Elementary eigenfunctions of LiHe⁴⁺ at E = −1/2

An electron in ℝ³ has H = −½Δ − 3/r_A − 2/r_B in atomic units, with A and B fixed R apart. In ξ = (r_A+r_B)/R and η = (r_B−r_A)/R, some eigenfunctions are an exponential times a polynomial. At which distances does that happen for axial angular momentum 0 and energy −1/2? Which levels are these, and what bounds follow at other R?

Bounds are rounded outwards (lower ones down, upper ones up). Slacks come from the printed bounds.

Put p = (1/2)R and ψ = f(ξ)g(η). Then 2r_Ar_B(H + 1/2) acts on fg as X + Y, where
X = −(ξ²−1)∂² − 2ξ∂ + p²(ξ²−1) − 10pξ and Y = −(1−η²)∂² + 2η∂ + p²(1−η²) − 2pη,
the last coefficients being R times the charges' sum 5 and difference 1. A solution needs Xf = αf and Yg = −αg. With s = ξ − 1, X acts as follows on the powers of s that multiply e^(−ps):
1 → −8p − 8ps,
s → −2 + (−4p − 2)s − 6ps²,
s² → −8s − 6s² − 4ps³,
s³ → −18s² + (4p − 12)s³ − 2ps⁴,
s⁴ → −32s³ + (8p − 20)s⁴.
So it keeps polynomials of degree 4. In w = −η − 1, −Y has the same form, and keeps those of degree 0:
1 → 0.

The constant forces α = 0. The leading minors of minus the 5×5 tridiagonal matrix are
8p,
32p²,
−192p²,
−1536p³ − 2304p²,
12288p⁴ − 46080p².
The last vanishes, for p ≠ 0, exactly when 4p² − 15 = 0. That has one positive root. The zeros of f on ξ > 1 and of g on |η| < 1 then say which level it is, by Sturm's theorem, and it is named after its united-atom limit.

p ≈ 1.936, R₀ in [3.8729, 3.873], α = 0: f ≈ (ξ+0.85)(ξ−1.15)(ξ−1.80)(ξ−3.06)e^(−pξ) has 3 nodes and g ≈ e^(pη) has no node, so this is 4sσ.

By the virial theorem the product RE falls along a level as R grows. So (−1/2)R₀/R is a lower bound at every R < R₀, and an upper bound at every R > R₀. Here it is beside enclosures from long Laguerre and Legendre series with proved tails, the slack being its distance from their nearer end:
level | R | bound | enclosure | slack/(−E)
4sσ | 3.5 | E ≥ −0.5533 | [−0.5109, −0.5108] | 8.3%
4sσ | 4 | E ≤ −0.4841 | [−0.4966, −0.4965] | 2.5%